Building a superpotential for a spiked oscillator in four dimensions, one function at a time

In the continuum in four dimensions, H = −∇² + V(r) (ħ = 1, mass ½), with V(r) = r² + 0.1/r³. Bound the lowest level E with ℓ = 0 and with ℓ = 2 by factorizing H. Errors are relative to the kinetic energy.

Bounds are rounded outwards (lower ones down, upper ones up). Errors come from the printed numbers, unless stated otherwise.

For ℓ = 0 and any φ(r), let A = d/dr − 3/(2r) + φ. On reduced radial functions H = A†A + L, where L = V + φ′ + 3φ/r − φ², so E ≥ inf L (Barta), as A†A ≥ 0. If the solution of Au = 0 has a finite norm and energy, it gives the upper bound ⟨L⟩. Maximizing inf L is a convex problem. Of 34 candidate terms, each step adds the one that does best and can be rounded and proved in interval arithmetic, with near ties going to the shorter formula. A few of the others, picked by rank, are compared with it, using unrounded and uncertified optima. The tables give each step's bounds, L at a few radii, and the time to round and prove the lower bound. Errors are measured from the middle of the node count's interval.

1. Alone, r leaves an error of 5.9%. Using r/√(25 + r²) instead would make it 1.7 times as large, and using r/(25 + r²) instead would make it 2.3 times as large. With φ = 0.99r, L = 0.1/r³ + 3.96 + 0.0199r² ≥ 4.03, tightest at r ≈ 1.5. Here u = r^(3/2) exp(−0.495r²).
2. Adding 1/r^(3/2) removes 90% of the error. That gain would be 76% as large with e^(−2r), 42% with r e^(−r²) and 7.9% with √r. With φ = 0.9975r − 0.097/r^(3/2), L = 0.090591/r³ − 0.1455/r^(5/2) + 0.193515/√r + 3.99 + 0.00499375r² ≥ 4.132, tightest at r ≈ 0.77 and 1.9. Here u = r^(3/2) exp(−0.194/√r − 0.49875r²).
3. Adding e^(−r) removes 32% of the error. That gain would be 99% as large with r e^(−2r), 64% with 1/√r and 31% with √r. With φ = 0.996r − 0.12/r^(3/2) + 0.0515e^(−r), L = 0.0856/r³ − 0.18/r^(5/2) + 0.23904/√r + 3.984 + 0.007984r² + 0.01236e^(−r)/r^(3/2) + 0.1545e^(−r)/r − 0.0515e^(−r) − 0.102588r e^(−r) − 0.00265225e^(−2r) ≥ 4.1356, tightest at r ≈ 0.49 and 1.5.
4. Adding e^(−2r) removes 55% of the error. That gain would be 75% as large with r e^(−4r²). With φ = 0.9994r − 0.135/r^(3/2) + 0.04e^(−r) + 0.102e^(−2r), φ′ = 0.9994 + 0.2025/r^(5/2) − 0.04e^(−r) − 0.204e^(−2r) and L ≥ 4.1399, tightest at r ≈ 0.44, 1.3 and 3.7.
5. Adding 1/r removes 49% of the error. That gain would be 88% as large with r e^(−2r). With φ = 0.992r − 0.186/r^(3/2) − 0.1e^(−r) + 0.173e^(−2r) + 0.0983/r, φ′ = 0.992 + 0.279/r^(5/2) + 0.1e^(−r) − 0.346e^(−2r) − 0.0983/r² and L ≥ 4.1416, tightest at r ≈ 1.0 and 1.8.

A validated node count gives 4.1434032 < E < 4.1434033, with a kinetic energy near 1.92.
step | lower | error | upper | error | L(0.4) | L(0.87) | L(1.3) | L(1.9) | L(3) | time
1 | 4.03 | 5.9% | 4.175 | 1.6% | 5.53 | 4.13 | 4.04 | 4.05 | 4.14 | 6 ms
2 | 4.132 | 0.59% | 4.1449 | 0.078% | 4.274 | 4.133 | 4.134 | 4.132 | 4.141 | 30 ms
3 | 4.1356 | 0.41% | 4.14392 | 0.027% | 4.1504 | 4.1427 | 4.1368 | 4.1385 | 4.1703 | 50 ms
4 | 4.1399 | 0.18% | 4.14367 | 0.014% | 4.1416 | 4.1422 | 4.1400 | 4.1408 | 4.1406 | 90 ms
5 | 4.1416 | 0.094% | 4.143456 | 0.0027% | 4.1472 | 4.1421 | 4.1419 | 4.1418 | 4.1637 | 0.1 s

Refitting without one term multiplies the final unrounded error by 450 (r), 13 (1/r^(3/2)), 1.4 (e^(−r)), 4.3 (e^(−2r)) and 2.0 (1/r). At step 5 the dual optimum (uncertified), the lowest-energy distribution that these terms can't rule out, puts probabilities 0.0203, 0.4841 and 0.4956 at r ≈ 0.3264, 0.9416 and 1.836. Its ⟨r⟩ ≈ 1.37 and ⟨V⟩ ≈ 2.23 compare with the true 1.37 and 2.23.

For ℓ = 2, L = V + φ′ + 7φ/r − φ².

1. Alone, r leaves an error of 0.24%. Using r/√(25 + r²) instead would make it 15 times as large, and using r/(25 + r²) instead would make it 29 times as large. With φ = 0.998r, L = 0.1/r³ + 7.984 + 0.003996r² ≥ 8.0123, tightest at r ≈ 2.1. Here u = r^(7/2) exp(−0.499r²).
2. Adding 1/r^(3/2) removes 95% of the error. That gain would be 91% as large with e^(−r). With φ = 0.99988r − 0.0208/r^(3/2), L = 0.09956736/r³ − 0.1144/r^(5/2) + 0.041595008/√r + 7.99904 + 0.0002399856r² ≥ 8.02151, tightest at r ≈ 1.6 and 3.4. Here u = r^(7/2) exp(−0.0416/√r − 0.49994r²).
3. Adding r/(0.25 + r²) removes 62% of the error. That gain would be 92% as large with 1/r. With φ = 0.9996r − 0.0264/r^(3/2) + 0.00503r/(0.25 + r²), L = 0.09930304/r³ − 0.1452/r^(5/2) + 0.05277888/√r + 7.9968 + 0.00079984r² + 0.000265584/(√r (0.25 + r²)) + 0.04024/(0.25 + r²) − 0.010055976r²/(0.25 + r²) − 0.0100853009r²/(0.25 + r²)² ≥ 8.02184, tightest at r ≈ 1.2 and 2.2.

A validated node count gives 8.02203916 < E < 8.02203917, with a kinetic energy near 3.98.
step | lower | error | upper | error | L(0.8) | L(1.4) | L(1.9) | L(2.5) | L(3) | time
1 | 8.0123 | 0.24% | 8.022106 | 0.0017% | 8.182 | 8.0283 | 8.0130 | 8.0154 | 8.0237 | 6 ms
2 | 8.02151 | 0.013% | 8.0220404 | 0.000031% | 8.0403 | 8.02162 | 8.02161 | 8.02164 | 8.02156 | 40 ms
3 | 8.02184 | 0.0050% | 8.02203941 | 6.2×10⁻⁶% | 8.02678 | 8.02190 | 8.02190 | 8.02190 | 8.02236 | 70 ms

At step 3 the dual optimum (uncertified), the lowest-energy distribution that these terms can't rule out, puts probabilities 0.2692 and 0.7308 at r ≈ 1.212 and 2.226. Its ⟨r⟩ ≈ 1.95 and ⟨V⟩ ≈ 4.04 compare with the true 1.94 and 4.04.

These factorizations alone put the excitation energy between 3.8783 and 3.8805.